Frustrating spins 1/2 on a gyroelongated square bipyramid

All 10 sites have spin s = 1/2. H = Σ J Sᵢ·Sⱼ over 24 bonds:
J = 1 on 1–5, 1–6, 1–9, 2–6, 2–7, 2–9, 3–7, 3–8, 3–9, 4–5, 4–8, 4–9, 5–10, 6–10, 7–10, 8–10
J = x on 1–2, 1–4, 2–3, 3–4, 5–6, 5–8, 6–7, 7–8
As x rises from 0, bound the first point x* at which the ground state's total spin changes.

Bounds are rounded outwards (lower ones down, upper ones up), and the intercepts and slopes of the states' lines are rounded up.

Write H = A + xB. For x ≤ 0, Lieb–Mattis applies to the sublattices {1,2,3,4,10} and {5…9}, of spins 5×1/2 = 5/2 and 5×1/2 = 5/2, so S = 0. Let E be the lowest energy with S = 0, and F that of the other 5 sectors. Certified diagonalization (<0.1 s) gives, at x = 0:
S | multiplets | energy ≥ | slope ⟨B⟩ ≤
0 | 42 | −6.155 | 1.743
1 | 90 | −5.453 | 1.793
2 | 75 | −4.078 | 1.868
3 | 35 | −2.061 | 1.959
The 2 sectors left out have energy ≥ 0.719.

Split B into solvable pieces, with S(…) summing spins:
  S(1,3)·S(2,4) ≥ −1×(1 + 1) = −2; likewise S(5,7)·S(6,8)
So B ≥ −2×2 = −4. By Weyl, F ≥ −5.453 − 4x while E's state at x = 0 gives E ≤ −6.154 + 1.743x, so x* ≥ 0.701/5.743 ≥ 0.122.

E and F are concave, so they lie above their chords and below their states' lines ⟨A⟩ + x⟨B⟩. The spin holds while one of E's lines is under F's chords, and has changed once one of F's lines is under E's chords.
x = 2: E ≥ −8.052 with line −0.121 − 3.965x, and F ≥ −8.05 (S = 1) with line −0.11 − 3.969x.
  −6.154 + 1.743x minus F's chord is −0.701 at 0 and 5.382 at 2, so x* ≥ 2×0.701/6.083 ≥ 0.23.
x = 1: E ≥ −4.966 with line −3.227 − 1.737x, and F ≥ −4.216 (S = 1) with line −2.447 − 1.768x.
  [0, 1] is safe: at worst, where two of E's lines meet at 2.927/3.48, −4.687 < −4.413.
  −3.227 − 1.737x minus F's chord is −0.748 at 1 and 1.349 at 2, so x* ≥ 1 + 1×0.748/2.097 ≥ 1.35.
x = 1.5: E ≥ −6.082 with line −0.24 − 3.893x, and F ≥ −6.073 (S = 1) with line −0.176 − 3.93x.
  −3.227 − 1.737x minus F's chord is −0.748 at 1 and 0.2405 at 1.5, so x* ≥ 1 + 0.5×0.748/0.9885 ≥ 1.37.
x = 1.2: E ≥ −5.321 with line −3.149 − 1.809x, and F ≥ −4.905 (S = 1) with line −0.32 − 3.82x.
  [1.2, 1.5] is safe: at worst, at 1.5, −6.079 < −6.073.
  −0.24 − 3.893x minus F's chord is −0.0065 at 1.5 and 0.024 at 2, so x* ≥ 1.5 + 0.5×0.0065/0.0305 ≥ 1.60.
x = 1.8: E ≥ −7.2596 with line −0.148 − 3.9508x, and F ≥ −7.2564 (S = 1) with line −0.1289 − 3.9596x.
  [1.5, 1.8] is safe: at worst, where two of E's lines meet at 0.092/0.0578, −6.436 < −6.435.
  [1.8, 2] is safe: at worst, at 2, −8.051 < −8.050.

So S = 0 for every x up to 2, and x* is larger, if it exists. Classical spins start to cant near 0.750. Further diagonalization finds a ground state with S = 0 at x = 3, 5 and 10.